Proving the ground-state spin of a seven-site cluster with 13 bonds as the repulsion varies

The seven sites have one orbital each, and the 13 bonds are 1–2–3–4–5–6, 1–4, 1–5, 1–7, 2–5, 3–6, 4–6, 4–7 and 5–7. The Hamiltonian is H = −t Σ hᵢⱼ + U Σ nᵢ↑nᵢ↓ + V Σ (nᵢ − 1)(nⱼ − 1), where hᵢⱼ = Σσ (c†ᵢσ cⱼσ + h.c.) hops along a bond. Here t = 1 and V = 2 on the bonds, so energies are in units of t.

E(S) is the finite model's lowest energy with eight electrons and total spin S. Which spin is lowest at each point of 8 ≤ U ≤ 24?

Lower bounds are rounded down, intervals where the spin is proved are rounded inwards, and those that contain a crossing outwards. Percentages come from the printed intervals.

The one-electron levels are −3.885, −1.084, −0.529, 0.417, 1.129, 1.667 and 2.285, so eight free electrons close a shell below a gap of 0.712. Values on a grid prove nothing in between, but each E is a minimum of functions linear in U, and so is concave. It therefore lies above the chord through any two lower bounds, between their points, and below the straight line ⟨H(U)⟩ of any one trial state, whose slope is that state's number of doubly occupied sites. The lower bounds below come from verified Cholesky factorizations (the numbers of multiplets are 490 for S = 0 and 588 for S = 1; 1 s in all), and the lines from the lowest state at each point, rounded upwards.

U | E(0) ≥ | line above E(0) | E(1) ≥ | line above E(1) | other spins ≥
8 | 2.3370 | −8.4688 + 1.3508U | 2.5064 | −8.124 + 1.3289U | 3.2233
10 | 4.8979 | −7.3237 + 1.2222U | 5.0179 | −6.948 + 1.1967U | 5.5023
12 | 7.2613 | −6.5104 + 1.1477U | 7.3337 | −6.1825 + 1.1264U | 7.6734
14 | 9.5079 | −5.9281 + 1.1026U | 9.5434 | −5.6721 + 1.0869U | 9.7872
16 | 11.6826 | −5.5049 + 1.0743U | 11.6911 | −5.3121 + 1.0628U | 11.8671
18 | 13.8112 | −5.1908 + 1.0557U | 13.7997 | −5.0452 + 1.047U | 13.9256
20 | 15.9092 | −4.9525 + 1.0431U | 15.8822 | −4.8403 + 1.0362U | 15.9699
24 | 20.0478 | −4.6199 + 1.0279U | 19.9973 | −4.5508 + 1.0229U | 20.0317

The lines above E(1) from U = 20 and 24 meet at U ≈ 21.7669, at a height of 17.7146. The nearest rival chord, under E(0), is at 17.7373 there and clears both ends too, so S = 1 on that whole interval. Between U = 16 and 18, the chord under E(1) minus the line −5.5049 + 1.0743U above E(0) goes from 0.0072 to −0.0328, which gives S = 0 from 16 up to 16.36. Between U = 18 and 16, the chord under E(0) minus the line −5.0452 + 1.047U above E(1) goes from 0.0104 to −0.0242, which gives S = 1 from 18 down to 17.40. The points were chosen one at a time, each near the middle of a long stretch that was still open. Using every interval's chords and the lines from its two ends, they decide this much:

point added | proved | share of the range left open
8 and 24 | S = 0 on (8, 8.65); S = 1 on (23.42, 24) | 92%
16 | S = 0 on (8, 8.83) and (15.91, 16.19); S = 1 on (21.85, 24) | 80%
12 | S = 0 on (8, 9.17), (10.79, 13.22) and (15.53, 16.19); S = 1 on (21.85, 24) | 60%
20 | S = 0 on (8, 9.17), (10.79, 13.22) and (15.53, 16.27); S = 1 on (18.76, 24) | 40%
18 | S = 0 on (8, 9.17), (10.79, 13.22) and (15.53, 16.36); S = 1 on (17.4, 24) | 31%
14 | S = 0 on (8, 9.17) and (10.79, 16.36); S = 1 on (17.4, 24) | 17%
10 | S = 0 on (8, 16.36); S = 1 on (17.4, 24) | 6.5%

The singlet and the triplet cross somewhere in 16.36 ≤ U ≤ 17.40. At U = 16 their lines' slopes are 1.0743 and 1.0628, so raising U favours the triplet.